A one-dimensional mixture of three Bose gases and one Fermi gas with contact repulsion

Spinless particles fill an infinite line, with ħ = 1, total density 1 and pair potentials λc δ(x − x′). We bound the ground-state energy per particle, E, at λ = 0.05, 0.1, 1 and 5.

Species | Density | Mass | c with A | c with B | c with C | c with D
A (boson) | 0.2 | 1 | 8 | 3 | 1 | 3
B (boson) | 0.4 | 2 | 3 | 4 | 4 | 0
C (boson) | 0.1 | 4 | 1 | 4 | 6 | 2
D (fermion) | 0.3 | 1.25 | 3 | 0 | 2 | –

Bounds on E and e(γ) are rounded outwards (lower ones down, upper ones up). Gaps come from the printed numbers.

A Lieb–Liniger gas of density n, inverse mass μ and coupling g has the energy density μn³e(γ)/2, with γ = g/(μn). Here e rises from γ at weak coupling to π²/3, and is enclosed from its integral equation, at the unrounded γ. The lowest state of any symmetry is bosonic, so this is a lower bound for any set of species that share μ and g. Split H into such pieces, where the μ's of those that hold a species add to at most its 1/mass, and the g's of those that hold a pair to at most its λc. The pieces' energies add to a lower bound. Like fermions never meet, so their coupling counts as ∞.

λ | Piece | n | μ | g | γ | e(γ) ≥ | Energy
0.05 | ABC | 0.7 | 0.13 | 0.05 | 0.549 | 0.3959 | 0.00883
0.05 | AB | 0.6 | 0.28 | 0.1 | 0.595 | 0.4230 | 0.01279
0.05 | AD | 0.5 | 0.08 | 0.15 | 3.75 | 1.531 | 0.00766
0.05 | BC | 0.5 | 0.09 | 0.05 | 1.11 | 0.6923 | 0.00389
0.05 | CD | 0.4 | 0.0288 | 0.1 | 8.68 | 2.207 | 0.00203
0.05 | A | 0.2 | 0.51 | 0.1 | 0.980 | 0.6295 | 0.00128
0.05 | C | 0.1 | 0.0012 | 0.1 | 833 | 3.274 | 2×10⁻⁶
0.05 | D | 0.3 | 0.6912 | ∞ | ∞ | 3.289 | 0.03069
So E ≥ 0.0671. Unused coupling: BC 0.1.
0.1 | ABC | 0.7 | 0.13 | 0.1 | 1.10 | 0.6866 | 0.01531
0.1 | AB | 0.6 | 0.29 | 0.2 | 1.15 | 0.7101 | 0.02224
0.1 | AD | 0.5 | 0.16 | 0.3 | 3.75 | 1.531 | 0.01531
0.1 | BC | 0.5 | 0.08 | 0.1 | 2.50 | 1.211 | 0.00606
0.1 | CD | 0.4 | 0.04 | 0.2 | 12.5 | 2.461 | 0.00315
0.1 | A | 0.2 | 0.42 | 0.2 | 2.38 | 1.175 | 0.00197
0.1 | D | 0.3 | 0.6 | ∞ | ∞ | 3.289 | 0.02664
So E ≥ 0.0906. Unused coupling: BC 0.2, CC 0.2.
1 | ABC | 0.7 | 0.17 | 1 | 8.40 | 2.183 | 0.0636
1 | AB | 0.6 | 0.296 | 2 | 11.3 | 2.392 | 0.0765
1 | AD | 0.5 | 0.533 | 3 | 11.3 | 2.392 | 0.0797
1 | BC | 0.5 | 0.0332 | 1 | 60.2 | 3.082 | 0.0064
1 | CD | 0.4 | 0.0462 | 2 | 108 | 3.171 | 0.0047
1 | A | 0.2 | 0.001 | 2 | 10000 | 3.288 | 0.00001
1 | C | 0.1 | 0.0006 | 2 | 33300 | 3.288 | 1×10⁻⁶
1 | D | 0.3 | 0.2208 | ∞ | ∞ | 3.289 | 0.0098
So E ≥ 0.240. Unused coupling: BC 2.
5 | ABC | 0.7 | 0.25 | 5 | 28.6 | 2.875 | 0.1233
5 | AB | 0.6 | 0.25 | 10 | 66.7 | 3.101 | 0.0837
5 | AD | 0.5 | 0.5 | 15 | 60.0 | 3.081 | 0.0963
5 | D | 0.3 | 0.3 | ∞ | ∞ | 3.289 | 0.0133
So E ≥ 0.316. Unused coupling: AA 10, BB 5, BC 15, CC 25, CD 10.

From above, a group of species shares one Lieb–Liniger wavefunction, with μ averaged over its particles and g over its pairs. Groups that overlap are independent, and add the mean field λc n n′ for each two of their species. Separate domains divide the line; n is then the density inside one, and its energy is weighted by its share.

λ | Group | Domain (share) | n | μ | g | γ | e(γ) ≤ | Energy
0.05 | A | 1 (1) | 0.2 | 1 | 0.4 | 2.00 | 1.0504 | 0.004202
0.05 | BC | 1 (1) | 0.5 | 0.45 | 0.204 | 0.907 | 0.59266 | 0.016669
0.05 | D | 1 (1) | 0.3 | 0.8 | ∞ | ∞ | 3.2899 | 0.035531
Mean field adds 0.025000, so E ≤ 0.0815.
0.1 | A | 1 (1) | 0.2 | 1 | 0.8 | 4.00 | 1.585 | 0.00634
0.1 | BC | 1 (1) | 0.5 | 0.45 | 0.408 | 1.81 | 0.9837 | 0.02767
0.1 | D | 1 (1) | 0.3 | 0.8 | ∞ | ∞ | 3.290 | 0.03553
Mean field adds 0.05000, so E ≤ 0.1196.
1 | A | 1 (0.36) | 5/9 | 1 | 8 | 14.4 | 2.549 | 0.0787
1 | C | 1 (0.36) | 5/18 | 0.25 | 6 | 86.4 | 3.143 | 0.0030
1 | B | 2 (0.64) | 0.625 | 0.5 | 4 | 12.8 | 2.477 | 0.0968
1 | D | 2 (0.64) | 15/32 | 0.8 | ∞ | ∞ | 3.290 | 0.0867
Mean field adds 0.0556, so E ≤ 0.321.
5 | A | 1 (0.31) | 20/31 | 1 | 40 | 62.0 | 3.088 | 0.1285
5 | B | 2 (0.59) | 40/59 | 0.5 | 20 | 59.0 | 3.078 | 0.1415
5 | D | 2 (0.59) | 30/59 | 0.8 | ∞ | ∞ | 3.290 | 0.1021
5 | C | 3 (0.1) | 1 | 0.25 | 30 | 120 | 3.183 | 0.0398
So E ≤ 0.412.

Method | λ = 0.05 | λ = 0.1 | λ = 1 | λ = 5
E ≥, pieces of one species (0.03 s per λ) | 0.0502 | 0.0590 | 0.091 | 0.099
E ≥, pieces of up to two species (0.09 s) | 0.0654 | 0.0874 | 0.226 | 0.288
E ≥, pieces of up to three species (0.1 s) | 0.0671 | 0.0906 | 0.240 | 0.316
E ≥, pieces of up to four species (0.1 s) | 0.0671 | 0.0906 | 0.240 | 0.316
E ≤, all independent | 0.0833 | 0.1251 | 0.752 | 3.400
E ≤, one group | 1.0939 | 1.0939 | 1.094 | 1.094
E ≤, all apart | 0.2270 | 0.3187 | 0.789 | 0.981
E ≤, best grouping | 0.0815 | 0.1196 | 0.321 | 0.412
best gap/upper bound | 18% | 24% | 25% | 23%